Classical spins with Kitaev and off-diagonal terms on the checkerboard lattice, with J₁, K₁, Γ₁, J₂ and J₂′

The infinite checkerboard lattice consists of the integer points (x, y) with x + y odd, with metric R² = x² + y². Only symmetries that also keep the grid of points with x and y both even count. Each site has a classical unit vector S in three dimensions, and each pair of class 1 has the energy J₁ S·S′ + K₁ S_γS′_γ − Γ₁ n_αn_β(S_αS′_β + S_βS′_α), each pair of class 2 has the energy J₂ S·S′ and each pair of class 2′ has the energy J₂′ S·S′. For the separation (x, y) from S to S′, n is the shortest integer vector along (x, y, 0), γ is the axis on which n vanishes, and α, β are the axes on which n is not zero.

class | R² | example | pairs per site
1 | 2 | (1,0) to (0,1) | 2
2 | 4 | (−1,0) to (1,0) | 1
2′ | 4 | (0,1) to (2,1) | 1

Bound the ground-state energy per site, E₀, for (J₁, K₁, Γ₁, J₂, J₂′) = (2, −4, 1, 3, −2), (−5, 5, 2, 2, 1), (−1, 3, 5, 2, −2) and (3, −5, −4, −3, 2).

Lower bounds given as decimals are rounded down. Gaps come from the printed bounds.

The Luttinger–Tisza method relaxes |S| = 1 on every site to ⟨|S|²⟩ = 1 on average. The energy is then a quadratic form in Fourier modes, so E₀ ≥ min λ(k), where λ is the lowest eigenvalue of Λ = ½ Σ M e^(ik·r), summed over the separations r from one sublattice to another, with M the matrix of a bond S·MS′. Here k·r = ux + vy, and the sublattices are those of (0,1) and (1,0). The nonzero upper entries are
Λ(1x,1x) = Λ(1y,1y) = Λ(1z,1z) = J₂ cos 2v + J₂′ cos 2u
Λ(1x,2x) = Λ(1y,2y) = 2J₁ cos u cos v
Λ(1x,2y) = Λ(1y,2x) = 2Γ₁ sin u sin v
Λ(1z,2z) = 2J₁ cos u cos v + 2K₁ cos u cos v
Λ(2x,2x) = Λ(2y,2y) = Λ(2z,2z) = J₂ cos 2u + J₂′ cos 2v

Symmetric points of the zone, with some exact eigenvalues, are:
k₁ = (0°, 0°): J₂ + J₂′ − 2J₁ − 2K₁, J₂ + J₂′ − 2J₁ (×2), 2J₁ + J₂ + J₂′ (×2), 2J₁ + 2K₁ + J₂ + J₂′
k₂ = (90°, 0°): J₂ − J₂′ (×3), J₂′ − J₂ (×3)
k₃ = (90°, 90°): −2Γ₁ − J₂ − J₂′ (×2), −J₂ − J₂′ (×2), 2Γ₁ − J₂ − J₂′ (×2)

For (2, −4, 1, 3, −2), the largest singular value of M is 3 in class 1, 3 in class 2 and 2 in class 2′, so term by term E₀ ≥ −2·3 − 3 − 2 = −11.
In floating point, λ = −3, −5, −3 at the symmetric points. The least found is −5, at k₂. A grid of N steps along each reciprocal period misses at most B(2π/N)²/8, where B sums bounds on Λ's second derivatives in those phases. With B = 9, the grids N = 8, 64, 8192 (refined only where needed, in interval arithmetic) each have the least λ = −5, and so prove E₀ ≥ −5.70, −5.011, −5.0001.
Collinear spins with periods (4,0), (0,4), pointing along [0,0,1] at (1,0), (1,2), (0,3), (2,3); [0,0,−1] at (0,1), (3,0), (2,1), (3,2), have energies per site, coupling by coupling, of (0, 0, 0, −3, −2) and E = −5. So −5.0001 ≤ E₀ ≤ −5. Relative to the size of the upper bound, the gaps were 120% (terms) and 0.0020% (Luttinger–Tisza, all from the grid and rounding).

For (−5, 5, 2, 2, 1), the largest singular value of M is 7 in class 1, 2 in class 2 and 1 in class 2′, so term by term E₀ ≥ −2·7 − 2 − 1 = −17.
Here λ = −7, −1, −7 at the symmetric points. The least found is −7, at k₁ and k₃. With B = 11, the grids N = 8, 64, 8192 each have the least λ = −7, and so prove E₀ ≥ −7.85, −7.014, −7.0001, in 10 s.
Parallel spins along (0,−1,0) have energies (−10, 0, 0, 2, 1) and E = −7. So −7.0001 ≤ E₀ ≤ −7. The gaps were 143% (terms) and 0.0014% (Luttinger–Tisza, all from the grid and rounding).

For (−1, 3, 5, 2, −2), the largest singular value of M is 6 in class 1, 2 in class 2 and 2 in class 2′, so term by term E₀ ≥ −2·6 − 2 − 2 = −16.
Here λ = −4, −4, −10 at the symmetric points. The least found is −10, at k₃. With B = 10, the grids N = 8, 64, 8192 each have the least λ = −10, and so prove E₀ ≥ −10.78, −10.013, −10.0001.
Coplanar spins with periods (2,2), (2,−2), pointing along [0,−1,0] at (1,0); [1,0,0] at (0,1); [0,1,0] at (3,0); [−1,0,0] at (2,1), have energies (0, 0, −10, −2, 2) and E = −10. So −10.0001 ≤ E₀ ≤ −10. The gaps were 60% (terms) and 0.0010% (Luttinger–Tisza, all from the grid and rounding).

For (3, −5, −4, −3, 2), the largest singular value of M is 7 in class 1, 3 in class 2 and 2 in class 2′, so term by term E₀ ≥ −2·7 − 3 − 2 = −19.
Here λ = −7, −5, −7 at the symmetric points. The least found is −7, at k₁ and k₃. With B = 13, the grids N = 8, 64, 8192 each have the least λ = −7, and so prove E₀ ≥ −8.1, −7.016, −7.0001, in 10 s.
Collinear spins with periods (2,0), (0,2), pointing along [1,0,0] at (1,0); [−1,0,0] at (0,1), have energies (−6, 0, 0, −3, 2) and E = −7. So −7.0001 ≤ E₀ ≤ −7. The gaps were 171% (terms) and 0.0014% (Luttinger–Tisza, all from the grid and rounding).